Error bounds on the N–H′ midpoint density in cis-HCNH

HCNH is a chain H–C–N–H′ with dihedral angle τ (0° is cis), with z pointing from C to N and H in the yz plane on the +y side. It has C–H = 1.11 Å, C–N = 1.22 Å, N–H′ = 1.03 Å, ∠HCN = 134°, ∠H′NC = 122° and τ = 0°. Ĥ is the Coulomb Hamiltonian of 7 electrons (8 more are frozen) in 8 orbitals: 5a′² 6a′² 1a″² 7a′¹ of Hartree–Fock (ROHF) in cc-pVDZ, and the 4 virtual combinations closest to the STO-3G space. Its rounded integrals define a finite-basis problem, not the continuum one. Energies are in mEh, with totals counted from E(ROHF) = −93.398 Eh. The spin-averaged Fock levels are 5a′ −694 (37% on C), 6a′ −491 (80% on N), 1a″ −467 (60% on N), 7a′ −119 (79% on C), 2a″ 283 (60% on C), 8a′ 528 (32% on H′), 9a′ 660 (29% on C) and 10a′ 1014 (53% on C). Percentages are uncertified weights of orbitals on atoms and, below, of vectors in excitations i → a of the ROHF determinant (only the largest are listed).

ψ is the lowest of 1204 ²A′ states (in Cs), and A is the N–H′ midpoint density, the density of all electrons halfway between those nuclei (in a₀⁻³). Operators are projected on these states. Enclose ⟨A⟩ in ψ from the means E, a and standard deviations σ, Δ of Ĥ, A in trial states φ: configuration interaction truncated by excitation rank. A sharp floor under the second level may be used. Bounds are rounded outwards. Widths are taken from the printed bounds; other table entries, intermediate steps and diagnostics use unrounded values.

As an exception, ratios quoted in the text come from the printed numbers. Bounds on sin θ and the margin after ± are rounded up, and the worst-case cos θ down.

The one-electron matrix of A has the rounded eigenvalues 0 (×7), 0.1521, and the frozen electrons add 0.2643. Filling the unrounded ones from either end with 4 up spins and 3 down spins gives A₋ = 0.264 ≤ A ≤ A₊ = 0.569. Shell by shell, ROHF gives 0.26432 (frozen electrons) + 2×0.05988 (5a′) + 2×0.00496 (6a′) + 0.00665 (7a′) ≈ 0.4006. The determinant's Δ² = 2×0.0526² (5a′ → 9a′) + 2×0.0405² (5a′ → 8a′) + 2×0.0206² (5a′ → 10a′) + 2×0.0151² (6a′ → 9a′) + 0.0200² (5a′ → 7a′) + 0.0175² (7a′ → 9a′) + … ≈ 0.107², and its σ² = 333² is 20% 1a″² → 2a″², 18% 5a′ 1a″ → 2a″ 10a′ and 7.4% 6a′ 1a″ → 7a′ 2a″. The second ²A′ level (82% 6a′ → 7a′), rounded down, is β = 146. A verified Cholesky factorization of Ĥ − β plus a rank-one term proves that only ψ lies below it (this step needs the whole matrix, and is not timed below).

Write ψ = φ cos θ + χ sin θ, with χ ⊥ φ. Any admixture of levels above β adds to the spread of φ's energy, so (Temple, Eckart) tan θ ≤ σ/(β − E), which for CISD is 93.61/(146 + 67.2): at worst, sin θ = 0.4021 and cos θ = 0.9155. If B ⪰ 0 has mean b in φ, Cauchy–Schwarz gives ⟨B⟩ ≥ ⟨ψ|B|φ⟩²/b ≥ (b cos θ − Δ sin θ)²/b for a positive bracket (Weinhold). Here a = 0.3994 and Δ = 0.1033. For B = A − 0.264 the bracket is 0.1354×0.9155 − 0.1033×0.4021 = 0.0824, so ⟨A⟩ ≥ 0.264 + 0.0824²/0.1354 ≈ 0.314. For B = 0.569 − A the bracket is 0.1696×0.9155 − 0.1033×0.4021 = 0.1137, so ⟨A⟩ ≤ 0.569 − 0.1137²/0.1696 ≈ 0.493. Without Δ, the bound a ± (A₊ − A₋) sin θ = 0.3994 ± 0.123 is 1.4 times as wide.

The same steps for each trial state, with the milliseconds taken to find it, give:
φ | dimension | ms | E | σ | a | Δ | sin θ ≤ | lower | upper
ROHF | 1 | <0.1 | 0.0 | 333 | 0.4006 | 0.107 | 0.916 | A₋ | A₊
CIS | 20 | 0.4 | −1.8 | 331 | 0.4004 | 0.107 | 0.914 | A₋ | A₊
CISD | 148 | 2 | −67.2 | 93.6 | 0.3994 | 0.103 | 0.403 | 0.314 | 0.493
CISDT | 504 | 22 | −68.6 | 69.9 | 0.3992 | 0.103 | 0.310 | 0.333 | 0.471
CISDTQ | 936 | 130 | −70.2 | 14.9 | 0.3991 | 0.103 | 0.0688 | 0.384 | 0.414
CISDTQ5 | 1154 | 250 | −70.2 | 4.22 | 0.3991 | 0.103 | 0.0196 | 0.3950 | 0.4032
CISDTQ56 | 1201 | 290 | −70.2 | 0.127 | 0.39908 | 0.103 | 0.000588 | 0.39895 | 0.39921

The ROHF value, 0.400641, is first excluded by CISDTQ56, and that proves that correlation in this space lowers ⟨A⟩ by 0.00143 to 0.00170 a₀⁻³. The width at CISDTQ56 is 17% of 0.00156, the distance from ROHF's 0.40064 to the uncertified true 0.39908.

Diagonalization (uncertified) gives E₀ = −70.21 and ⟨A⟩ = 0.399081, and locates the slack. For some of the trial states, the table compares the bound on sin θ that an exact E₀ would allow with the true value, and then shows what the error χ is made of and how much it changes ⟨A⟩:
φ | E − E₀ | Eckart's √((E − E₀)/(β − E₀)) | true sin θ | χ | unsigned cosine of χ and (A − a)φ | linear term, sin 2θ ⟨χ, Aφ⟩ | ⟨A⟩ − a
CISD | 3.0 | 0.12 | 0.037 | 47% triples | 0.039 | −0.00030 | −0.00033
CISDT | 1.6 | 0.087 | 0.025 | 89% quadruples | 0.019 | −9.7×10⁻⁵ | −0.00010
CISDTQ | 0.054 | 0.016 | 0.0038 | 89% 5-fold excitations | 0.0024 | −1.9×10⁻⁶ | −2.7×10⁻⁶
CISDTQ5 | 0.0039 | 0.0043 | 0.00094 | 98% 6-fold excitations | 0.0033 | −6.3×10⁻⁷ | −6.1×10⁻⁷

At CISDT, the bound on sin θ is 12 times the truth: it allows for an error only 216 above E₀, while the root-mean-square excitation is 2830. For CISDT, (A − a)φ is 94% singles and χ mainly quadruples, and taking the two as parallel overstates the linear term 53-fold.

With CISDTQ56's sin θ ≤ 0.000588, the same quantity at some other places is bounded too:
place | range | ROHF | a | Δ | lower | upper
C–N | [0.29, 0.474] | 0.4578 | 0.456901 | 0.0366 | 0.456858 | 0.456945
C–H | [0.119, 0.444] | 0.2794 | 0.27705 | 0.110 | 0.27691 | 0.27718

This proves the order C–H < N–H′ < C–N.

Varying C–N, with new orbitals, CISDTQ56 gives:
C–N | β − E | σ | sin θ ≤ | range | a | Δ | lower | upper
1.10 Å | 257 | 0.0758 | 0.000296 | [0.318, 0.576] | 0.395704 | 0.0814 | 0.395655 | 0.395753
1.22 Å | 216 | 0.127 | 0.000588 | [0.264, 0.569] | 0.39908 | 0.103 | 0.39895 | 0.39921
1.40 Å | 171 | 0.234 | 0.00138 | [0.233, 0.565] | 0.40335 | 0.111 | 0.40304 | 0.40365
1.60 Å | 137 | 0.515 | 0.00375 | [0.233, 0.564] | 0.4077 | 0.110 | 0.4069 | 0.4086
2.00 Å | 76 | 1.02 | 0.0136 | [0.246, 0.565] | 0.4088 | 0.104 | 0.4059 | 0.4117

So ⟨A⟩ rises at each step up to 1.60 Å.